Ground-state bootstrap of a tetrahedron of quartic oscillators

On the whole of ℝ⁴, with ħ = 1, H = ½(p_x² + p_y² + p_z² + p_w²) + V and
  V = (x² + y² + z² + w²) + (x⁴ + y⁴ + z⁴ + w⁴) + 0.1[(x − z)⁴ + (y − w)⁴ + (y − z)⁴] + [(x − w)² + (x − y)² + (z − w)²].
Bound the ground energy E₀ on both sides.

Bounds, including derived ones, are rounded outwards (lower ones down, upper ones up). Widths, growth factors and percentages come from the printed numbers, and keep two significant digits.

Expanded, V = 1.1x⁴ − 0.4x³z + 0.6x²z² − 0.4xz³ + 1.2y⁴ − 0.4y³z − 0.4y³w + 0.6y²z² + 0.6y²w² − 0.4yz³ − 0.4yw³ + 1.2z⁴ + 1.1w⁴ + 3x² − 2xy − 2xw + 2y² + 2z² − 2zw + 3w². The ground state is invariant under (x, y, z, w) → (−x, −y, −z, −w) and (x, y, z, w) → (w, z, y, x). The partial derivatives of V are
  V_x = 4.4x³ − 1.2x²z + 1.2xz² − 0.4z³ + 6x − 2y − 2w
  V_y = 4.8y³ − 1.2y²z − 1.2y²w + 1.2yz² + 1.2yw² − 0.4z³ − 0.4w³ − 2x + 4y
  V_z = −0.4x³ + 1.2x²z − 1.2xz² − 0.4y³ + 1.2y²z − 1.2yz² + 4.8z³ + 4z − 2w
  V_w = −0.4y³ + 1.2y²w − 1.2yw² + 4.4w³ − 2x − 2z + 6w
Stationarity, ⟨[H, O]⟩ = 0, gives
  O = xp_x: ⟨p_x²⟩ = 4.4⟨x⁴⟩ − 1.2⟨x³z⟩ + 1.2⟨x²z²⟩ − 0.4⟨xz³⟩ + 6⟨x²⟩ − 2⟨xy⟩ − 2⟨xw⟩
  O = yp_y: ⟨p_y²⟩ = 4.8⟨y⁴⟩ − 1.2⟨y³z⟩ − 1.2⟨y³w⟩ + 1.2⟨y²z²⟩ + 1.2⟨y²w²⟩ − 0.4⟨yz³⟩ − 0.4⟨yw³⟩ − 2⟨xy⟩ + 4⟨y²⟩
  O = xp_y − yp_x: −4.4⟨x³y⟩ + 1.2⟨x²yz⟩ + 4.8⟨xy³⟩ − 1.2⟨xy²z⟩ − 1.2⟨xy²w⟩ + 1.2⟨xyw²⟩ − 0.4⟨xz³⟩ − 0.4⟨xw³⟩ + 0.4⟨yz³⟩ − 2⟨x²⟩ − 2⟨xy⟩ + 2⟨y²⟩ + 2⟨yw⟩ = 0
  O = xp_z − zp_x: −0.4⟨x⁴⟩ − 3.2⟨x³z⟩ − 0.4⟨xy³⟩ + 1.2⟨xy²z⟩ − 1.2⟨xyz²⟩ + 3.6⟨xz³⟩ + 0.4⟨z⁴⟩ − 2⟨xz⟩ − 2⟨xw⟩ + 2⟨yz⟩ + 2⟨zw⟩ = 0
  O = yp_w − wp_y: −0.4⟨y⁴⟩ − 3.6⟨y³w⟩ + 1.2⟨y²zw⟩ − 1.2⟨yz²w⟩ + 3.2⟨yw³⟩ + 0.4⟨z³w⟩ + 0.4⟨w⁴⟩ − 2⟨xy⟩ + 2⟨xw⟩ − 2⟨yz⟩ + 2⟨yw⟩ = 0
  O = zp_w − wp_z: 0.4⟨x³w⟩ − 1.2⟨x²zw⟩ + 1.2⟨xz²w⟩ − 0.4⟨y³z⟩ + 0.4⟨y³w⟩ + 1.2⟨yz²w⟩ − 1.2⟨yzw²⟩ − 4.8⟨z³w⟩ + 4.4⟨zw³⟩ − 2⟨xz⟩ − 2⟨z²⟩ + 2⟨zw⟩ + 2⟨w²⟩ = 0
So E₀ = ⟨ε⟩, with ε = 3.3x⁴ − 1.2x³z + 1.8x²z² − 1.2xz³ + 3.6y⁴ − 1.2y³z − 1.2y³w + 1.8y²z² + 1.8y²w² − 1.2yz³ − 1.2yw³ + 3.6z⁴ + 3.3w⁴ + 6x² − 4xy − 4xw + 4y² + 4z² − 4zw + 6w².

Every state has ⟨O†O⟩ ≥ 0, and the ground state also has ⟨O†[H, O]⟩ ≥ 0, as O cannot lower its energy. For O = ∂_x + W, with a polynomial W, these are ⟨P⟩ ≥ 0 and ⟨N⟩ ≥ 0, where
  P = xV_x + W² − W_x, N = ½V_xx − 2WV_x + 0.5|∇W|², and likewise in the other variables.

From below:
  O = ∂_x + 2.5x − 0.4y − 0.1z − 0.4w: P₁ = 4.4x⁴ − 1.2x³z + 1.2x²z² − 0.4xz³ + 12.25x² − 4xy − 0.5xz − 4xw + 0.16y² + 0.08yz + 0.32yw + 0.01z² + 0.08zw + 0.16w² − 2.5
  O = ∂_y − 0.4x + 2.2y − 0.1w: P₂ = 4.8y⁴ − 1.2y³z − 1.2y³w + 1.2y²z² + 1.2y²w² − 0.4yz³ − 0.4yw³ + 0.16x² − 3.76xy + 0.08xw + 8.84y² − 0.44yw + 0.01w² − 2.2
  O = ∂_z − 0.1x + 2.2z − 0.4w: P₃ = −0.4x³z + 1.2x²z² − 1.2xz³ − 0.4y³z + 1.2y²z² − 1.2yz³ + 4.8z⁴ + 0.01x² − 0.44xz + 0.08xw + 8.84z² − 3.76zw + 0.16w² − 2.2
  O = ∂_w − 0.4x − 0.1y − 0.4z + 2.5w: P₄ = −0.4y³w + 1.2y²w² − 1.2yw³ + 4.4w⁴ + 0.16x² + 0.08xy + 0.32xz − 4xw + 0.01y² + 0.08yz − 0.5yw + 0.16z² − 4zw + 12.25w² − 2.5
  ε − 0.5P₁ − 0.5P₂ − 0.5P₃ − 0.5P₄ = 1.1x⁴ − 0.4x³z + 0.6x²z² − 0.4xz³ + 1.2y⁴ − 0.4y³z − 0.4y³w + 0.6y²z² + 0.6y²w² − 0.4yz³ − 0.4yw³ + 1.2z⁴ + 1.1w⁴ − 0.29x² − 0.16xy + 0.31xz − 0.08xw − 0.505y² − 0.08yz + 0.31yw − 0.505z² − 0.16zw − 0.29w² + 4.7
This is 4.53 plus a sum of squares, whose exact Gram matrix has size 11.
Hence E₀ ≥ 4.53.

From above:
  O = ∂_x + 3.1x + 0.1y: N₅ = −27.28x⁴ − 0.88x³y + 7.44x³z + 0.24x²yz − 7.44x²z² − 0.24xyz² + 2.48xz³ + 0.08yz³ − 30.6x² + 11.2xy − 1.2xz + 12.4xw + 0.4y² + 0.4yw + 0.6z² + 7.81
  O = ∂_y + 0.1x + 2.9y: N₆ = −0.96xy³ + 0.24xy²z + 0.24xy²w − 0.24xyz² − 0.24xyw² + 0.08xz³ + 0.08xw³ − 27.84y⁴ + 6.96y³z + 6.96y³w − 6.96y²z² − 6.96y²w² + 2.32yz³ + 2.32yw³ + 0.4x² + 10.8xy − 16y² − 1.2yz − 1.2yw + 0.6z² + 0.6w² + 6.21
  O = ∂_z + 2.9z + 0.1w: N₇ = 2.32x³z + 0.08x³w − 6.96x²z² − 0.24x²zw + 6.96xz³ + 0.24xz²w + 2.32y³z + 0.08y³w − 6.96y²z² − 0.24y²zw + 6.96yz³ + 0.24yz²w − 27.84z⁴ − 0.96z³w + 0.6x² − 1.2xz + 0.6y² − 1.2yz − 16z² + 10.8zw + 0.4w² + 6.21
  O = ∂_w + 0.1z + 3.1w: N₈ = 0.08y³z + 2.48y³w − 0.24y²zw − 7.44y²w² + 0.24yzw² + 7.44yw³ − 0.88zw³ − 27.28w⁴ + 0.4xz + 12.4xw + 0.6y² − 1.2yw + 0.4z² + 11.2zw − 30.6w² + 7.81
  −ε − 0.18N₅ − 0.19N₆ − 0.19N₇ − 0.18N₈ = 1.6104x⁴ + 0.1584x³y − 0.58x³z − 0.0152x³w − 0.0432x²yz + 0.8616x²z² + 0.0456x²zw + 0.1824xy³ − 0.0456xy²z − 0.0456xy²w + 0.0888xyz² + 0.0456xyw² − 0.584xz³ − 0.0456xz²w − 0.0152xw³ + 1.6896y⁴ − 0.5776y³z − 0.584y³w + 0.8448y²z² + 0.0888y²zw + 0.8616y²w² − 0.5776yz³ − 0.0456yz²w − 0.0432yzw² − 0.58yw³ + 1.6896z⁴ + 0.1824z³w + 0.1584zw³ + 1.6104w⁴ − 0.682x² − 0.068xy + 0.372xz − 0.464xw − 1.254y² + 0.456yz + 0.372yw − 1.254z² − 0.068zw − 0.682w² − 5.1714
This is −5.76 plus a sum of squares, whose exact Gram matrix has size 11.
Hence E₀ ≤ 5.76.

Give weight 1 to x, y, z and w and weight 2 to each momentum. Both conditions, for all O up to a total weight, and stationarity, for products of two such O, form a semidefinite program in the moments. Its least and greatest ⟨H⟩ bound E₀, and its duals are checked exactly. The width between the bounds is relative to the zero-point energy, E₀ − min V ≈ 4.99.

constraints | free moments | lower | upper | width | seconds
⟨V⟩ with position moments only | 25 | 0 | none | — | 0.04
weight 2, without ⟨O†[H, O]⟩ ≥ 0 | 23 | 4.63 | none | — | 0.05
weight 2 (19 operators) | 23 | 4.63 | 5.51 | 0.18 | 0.08
weight 3 (55 operators) | 79 | 4.9851 | 5.005 | 0.0040 | 0.7
weight 4 (140 operators) | 209 | 4.9861622 | 4.986260 | 2.0×10⁻⁵ | 12

Trial states give E₀ ≤ 5.067 (Hartree product) and E₀ ≤ 4.9861650 (15 oscillator states a variable). The bootstrap's upper bound passes the first at weight 3.

With constraints left out at weight 3, each bound's distance from the opposite end of the best interval, [4.9861622, 4.9861650], grows by the factor in brackets:

restriction | lower | upper
no O above weight 2 mixes variables | 4.967 (×18) | 5.017 (×1.6)
⟨O†O⟩ only without momenta | 3.06 (×1800) | 5.42 (×23)
⟨O†[H, O]⟩ ≥ 0 only to weight 2, stationarity kept | 4.63 (×330) | 5.51 (×28)
no O of weight 3 acts on x or w | 4.82 (×160) | 5.21 (×12)
no O of weight 3 acts on y or z | 4.78 (×190) | 5.29 (×16)

The same constraints bound other means. The further columns are uncertified.

mean of | certified at weight 3 | a loose optimum at weight 2, without ⟨O†[H, O]⟩ ≥ 0 | Hartree product state
x² | [0.1804, 0.1821] | 0.20 | 0.17
y² | [0.1932, 0.1959] | 0.22 | 0.19
xy | [0.0263, 0.0279] | 0.038 | 0 within 10⁻⁴
yw | [0.0110, 0.0127] | 0.013 | 0 within 10⁻⁴
x⁴ | [0.0948, 0.0979] | 0.042 | 0.086
p_x² | [1.4354, 1.4418] | 1.30 | 1.45

The covariance of x and y is in [0.0263, 0.0279], so they are correlated. The variance of y is at least 0.193, so the dipole sum rule makes its polarizability at least 4 × 0.193² ≥ 0.148. A Gaussian with variances 0.17, 0.19, 0.19 and 0.17 gives E₀ ≤ 5.0775, above the best upper bound by 1.8% of the zero-point energy.